The fourth heavy-hole miniband of a Ge/SiGe superlattice with seven layers in 15.5 nm

At zero in-plane momentum, a heavy hole's envelope u(z) has H = −(d/dz) p (d/dz) + V, with p = (38.1/m) meV nm² for a relative mass m. These model layers repeat without end:

layer | material | d (nm) | V (meV) | m
1 | Si0.3Ge0.7 | 0.8 | 210 | 0.22
2 | Ge | 3.5 | 0 | 0.2
3 | Si0.3Ge0.7 | 2 | 210 | 0.22
4 | Ge | 4 | 0 | 0.2
5 | Si0.15Ge0.85 | 1.2 | 100 | 0.21
6 | Si0.3Ge0.7 | 0.5 | 210 | 0.22
7 | Ge | 3.5 | 0 | 0.2

Enclose miniband 4 for all Bloch vectors, in meV.

All bounds are rounded outwards (lower ones down, upper ones up). Widths, gaps and percentages come from the printed bounds.

A free (Neumann) cut lets u jump, so it can only lower the levels. A hard (Dirichlet) one forces u = 0, and can only raise them. Neither leaves any dependence on the Bloch vector. Cutting all seven interfaces leaves boxes with levels V + p(jπ/d)², from j = 0 if free and j = 1 if hard. Here p ≈ 173.1818, 190.50, 173.1818, 190.50, 181.43, 173.1818, 190.50 and pπ²/d² ≈ 2670.7, 153.48, 427.31, 117.51, 1243.5, 6836.9, 153.48. Rounded outwards, the free levels start 0, 0, 0, 100, 117 and the hard ones 118, 154, 154, 471, 614.

Cutting through the middles of layers 1, 3 and 6 leaves three wells.

between layers | lowest free levels ≥ | lowest hard levels ≤
1 and 3 | 40.3, 177.3 | 84.5, 334.9
3 and 6 | 37.9, 135.4, 273.4 | 53.3, 208.3, 451.7
6 and 1 | 27.1, 168.4 | 107.6, 430.9

Sorted, these put miniband 4 in [135.4, 208.3] and miniband 5 above 168.4, which doesn't separate them.

Each level is certified by a count. A layer's solution with end values u and w gives ⟨H − E⟩ = a(u² + w²) − 2buw, where q = √(|E − V|/p), a = pq cot qd and b = pq/sin qd (hyperbolic if E < V). Adding these forms gives an exact Schur complement, a cyclic matrix in which neighbouring interfaces couple by −b (the last by +b if u is antiperiodic). So the levels below E number Σ ⌊qd/π⌋, over layers with E > V, plus that matrix's negative pivots (Wittrick–Williams).

By Floquet theory the bottom of miniband 4 is the fourth antiperiodic level. At E = 152, with p and q unrounded in the later columns:

layer | E − V | q | qd | a | b
1 | −58 | 0.5787 | 0.463 | 231.73 | 208.93
2 | 152 | 0.8933 | 3.126 | −11187.96 | 11189.26
3 | −58 | 0.5787 | 1.157 | 122.19 | 69.90
4 | 152 | 0.8933 | 3.573 | 369.65 | −406.94
5 | 52 | 0.5354 | 0.642 | 129.79 | 162.11
6 | −58 | 0.5787 | 0.289 | 355.98 | 341.58
7 | 152 | 0.8933 | 3.126 | −11187.96 | 11189.26

From the interface before layer 1, the diagonal is −10956.23, −10956.23, −11065.77, 491.84, 499.44, 485.77, −10831.98 and the corner entry 11189.26. These rounded entries have pivots −10956, −10952, 366, 478, 153, 314, 0.62, of the same signs as the exact ones, so the count is 1 + 2 = 3 and the bottom is above 152.

The top of miniband 4 is the fourth periodic level. At E = 167.9:

layer | E − V | q | qd | a | b
1 | −42.1 | 0.4930 | 0.394 | 227.59 | 210.96
2 | 167.9 | 0.9388 | 3.286 | 1231.26 | −1244.18
3 | −42.1 | 0.4930 | 0.986 | 112.99 | 74.00
4 | 167.9 | 0.9388 | 3.755 | 253.91 | −310.57
5 | 67.9 | 0.6118 | 0.734 | 123.00 | 165.68
6 | −42.1 | 0.4930 | 0.247 | 353.35 | 342.88
7 | 167.9 | 0.9388 | 3.286 | 1231.26 | −1244.18

From the interface before layer 1, the diagonal is 1458.85, 1458.85, 1344.25, 366.90, 376.91, 476.35, 1584.61 and the corner entry 1244.18. These rounded entries have pivots 1459, 1428, 260, 346, 98.0, 196, −1.5, of the same signs as the exact ones, so the count is 3 + 1 = 4 and the top is below 167.9.

Bisecting on the same count gives the levels for each choice of cut:

cut at | bottom ≥ | top ≤ | excess over the last row's width | time
every interface | 100 | 471 | 2250% | –
every barrier | 135.4 | 208.3 | 362% | 0.5 s
middle of layer 1 only | 150.7 | 170.6 | 26% | 77 ms on average
middle of layer 2 only | 83 | 198 | 628% | –
middle of layer 3 only | 149.7 | 171.9 | 41% | –
middle of layer 4 only | 79 | 181 | 546% | –
middle of layer 5 only | 146.8 | 196.9 | 217% | –
middle of layer 6 only | 144.0 | 182.2 | 142% | –
middle of layer 7 only | 84 | 190 | 571% | –
no cut | 152.04 | 167.83 | – | 84 ms

The free cut in layer 6 loses about 8.0 at the bottom. Adding γu² just after it and subtracting γu² just before it changes nothing in the uncut crystal, but makes the bound 149.83 at γ = −33, 152.04 at γ = −65 and 142.42 at γ = −130 meV nm. These γ are chosen from the uncut crystal's edge state, as about half, once and twice its p(du/dz)/u ≈ −65.3 there.

With no cut, the bottom is also at most 152.05 and the top at least 167.82, so the width lies in [15.77, 15.79]. Miniband 3 ends in [79.50, 79.51], so the gap below lies in [72.53, 72.55]. Miniband 5 starts in [197.57, 197.58], so the gap above lies in [29.74, 29.76].